The dipole polarizability of a confined Coulomb centre, in three dimensions

One particle moves in the 3D continuum with H = −½∇² + V and V = 6/(1 − r)² − 4/(r(1 − r)) for r < 1, with a hard wall at r = 1. The positive function ψ = (1 − r)⁴ solves Hψ = Eψ with E = 0, and so is the ground state. For W = r cos θ, bound α = 2⟨Wψ|(H − E)⁻¹|Wψ⟩/⟨ψ|ψ⟩ from both sides, using only averages in ψ. Bounds are rounded outwards. Widths are taken from the printed bounds; other table entries, intermediate steps and diagnostics use unrounded values.

As an exception, percentages come from the printed numbers.

The density ψ² has ⟨r⟩ = 1/4, ⟨r²⟩ = 1/13, ⟨r³⟩ = 5/182 and ⟨r⁴⟩ = 1/91. With u = rψ′/ψ, ⟨u²⟩ = 24/7, ⟨u²r⟩ = 10/7 and ⟨u²r²⟩ = 60/91, and by parts ⟨2urᵏ⟩ = −(k + 3)⟨rᵏ⟩. The angular factor Y = cos θ has mean square 1/3, and −r²∇²Y = 2Y.

For a trial response Fψ, the energy above E is ½⟨|∇F|²⟩, so Hylleraas's principle reads α ≥ ⟨4FW − |∇F|²⟩. With F = f(r)Y this is (1/3)⟨4fr − f′² − 2f²/r²⟩. The best multiple of r gives Kirkwood's α ≥ (1/3)×(2/13)²/3 = 4/1521 ≈ 0.002629. Adding r² gives the matrix [3, 1; 1, 6/13] and source v = (2/13, 5/91), so f = 19r/455 + r²/35 and α ≥ (1/3)×(331/41405) = 331/124215 ≈ 0.0026647.

From above, take any flow J that carries the induced charge, −∇·(ψ²J) = 2ψ²W. Then ⟨4FW − |∇F|²⟩ = ⟨|J|² − |J − ∇F|²⟩, so α ≤ ⟨|J|²⟩ (Thomson's principle), with no need for a gap. For J = aY r̂ + br∇Y, any a(r) fixes 2b = 2r² + ra′ + (2 + 2u)a, and α ≤ (1/3)⟨a² + 2b²⟩. A purely angular flow gives α ≤ (2/3)⟨r⁴⟩ = 2/273 ≈ 0.007327. For a = c, the bound is (1/6)[4/91 − 2×(6/13)c + Bc²], with B = 4×(24/7) − 6 = 54/7. At c = 7/117 it is α ≤ 29/10647 ≈ 0.002724. Two terms have B = [54/7, 19/7; 19/7, 107/91] and the source 3v, so a = 789/14105 + 12r/1085 and α ≤ 10471/3850665 ≈ 0.0027193.

With n terms on each side (powers 1, 2, 3, 4, … in f, and one lower in a):
n | ms | α ≥ | α ≤ | width/α
1 | 0.7 | 0.002629 | 0.002724 | 3.6%
2 | 1 | 0.002664 | 0.002720 | 2.1%
3 | 2 | 62/23205 | 62/23205 | 0

The bounds meet, so J = ∇F and α is exact. Kirkwood's value, 4/1521, is 1.6% too low. Read backwards with the last row, Unsöld's α ≤ 2⟨W²⟩/Δ limits the gap Δ from E to this channel's spectrum to at most 19.20.